Two-mode Dicke model of 2 qubits with a direct dipole coupling

N = 2 qubits with Pauli matrices X, Y, Z couple to two untruncated modes through q = a + a†, q′ = b + b† and y = ΣXᵢ/√N. In units of a's quantum,
H = a†a + 2.25b†b + 2ΣZᵢ + 0.6qy + 0.3q′y + 0.1y².
Enclose the ground energy E over all spin sectors, and ⟨q²⟩.

Bounds and percentage ranges are rounded outwards (lower ends down, upper ends up), and product states' energies are rounded up. Gaps and percentage errors come from the printed numbers.

With |A|² = A†A, a†a = |a − a†|²/4 + q²/4 − 1/2, so the commuting coordinates x = (q, q′, y) have the potential xᵀKx/4, with K = [1, 0, 1.2; 0, 2.25, 0.6; 1.2, 0.6, 0.4]. The qubits' splitting is Δ = 4. If their total spin were an oscillator (Holstein–Primakoff), the squared frequencies would be the eigenvalues of diag(1, 2.25, 4)(K + diag(0, 0, 4)), so z³ − 23.6625z² + 102.7625z − 56.7 = 0 and z ≈ 0.645, 4.84, 18.2. The unrounded roots estimate E as (Σ√z − 7.25)/2 − 4 ≈ −3.991961. A product state with ⟨X⟩ = 0, and each mode in its best Gaussian state, gives E ≤ −3.9000. Ritz's method on 9963 permutation-symmetric states about it gives E ≤ −3.9920, a gain of C ≈ 0.0920.

From below, subtract |A|²/4 for one operator A on each mode and each qubit, as if the ground state were a Gaussian in x.
For a: A = (a − a†) + 0.875q − 0.029q′ + 0.247y. Its commutator leaves (0.875 − 1)/2 = −0.0625.
For b: A = 1.5(b − b†) − 0.043q + 1.487q′ + 0.146y. Its commutator leaves (2.2305 − 2.25)/2 = −0.00975.
For a qubit: A = −icY + 1.982(X − y/√2) + (0.48q + 0.189q′ + 2.059y)/√2. Its own X has the weight 1.982 + (2.059 − 1.982)/2 = 2.0205, so c = 4/2.0205 ≈ 1.9797 makes the commutator supply 2Z. In the sum over the group, Σ(X − y/√N)² = N − y² and its cross terms cancel, so the group costs 2(c² + 1.982²)/4 ≤ 3.9238.
Let W's rows be the linear forms in x that end each A. What is left of K is
K + diag(0, 0, 1.982²) − WᵀW = [0.002126, −0.001404, 0.001833; −0.001404, 0.002269, 0.00091; 0.001833, 0.00091, 0.006518].
That is positive semidefinite, with the nonzero pivots 0.0021, 0.0013, 0.0016, so E ≥ −0.0625 − 0.00975 − 3.9238 = −3.99605.

With more digits, and with parts of W left out:
restriction | lower bound | gap/C | time
no x in the modes' A (adiabatic) | −5.527 | 17 | 20 ms
W diagonal | −4.969 | 11 | 20 ms
no q or q′ in the qubits' A | −4.312 | 3.5 | 20 ms
no y in the modes' A | −4.019 | 0.29 | 10 ms
no restriction | −3.9936 | 0.017 | 10 ms
The oscillator estimate is too high by 0.042% to 1.8% of C.

Re-optimized squares give H + 0.05q² ≥ −3.9363 and H − 0.05q² ≥ −4.0604. Subtracting E ≤ −3.992 and dividing shows 1.114 ≤ ⟨q²⟩ ≤ 1.368 in the ground state, where a's vacuum has 1.

With one thing changed, and C taken afresh in each row:
change | product state's ⟨X⟩ | its energy | oscillator estimate | E | gap/C
mode–qubit couplings × 0.25 | 0 | −3.9000000 | −3.9073762 | [−3.9064479, −3.9064413] | 0.0010
× 0.5 | 0 | −3.900000 | −3.922767 | [−3.922433, −3.922358] | 0.0034
× 0.75 | 0 | −3.90000 | −3.94994 | [−3.95052, −3.95012] | 0.0080
× 1.5 | 0 | −3.900 | −4.163 | [−4.157, −4.139] | 0.075
× 2 | 0.764 | −4.290 | unstable | [−4.695, −4.513] | 0.82
each N × 4 | 0 | −15.90000 | −15.99196 | [−15.99235, −15.99196] | 0.0042
each N × 20 | 0 | −79.900000 | −79.991961 | [−79.992039, −79.991961] | 8.5e-4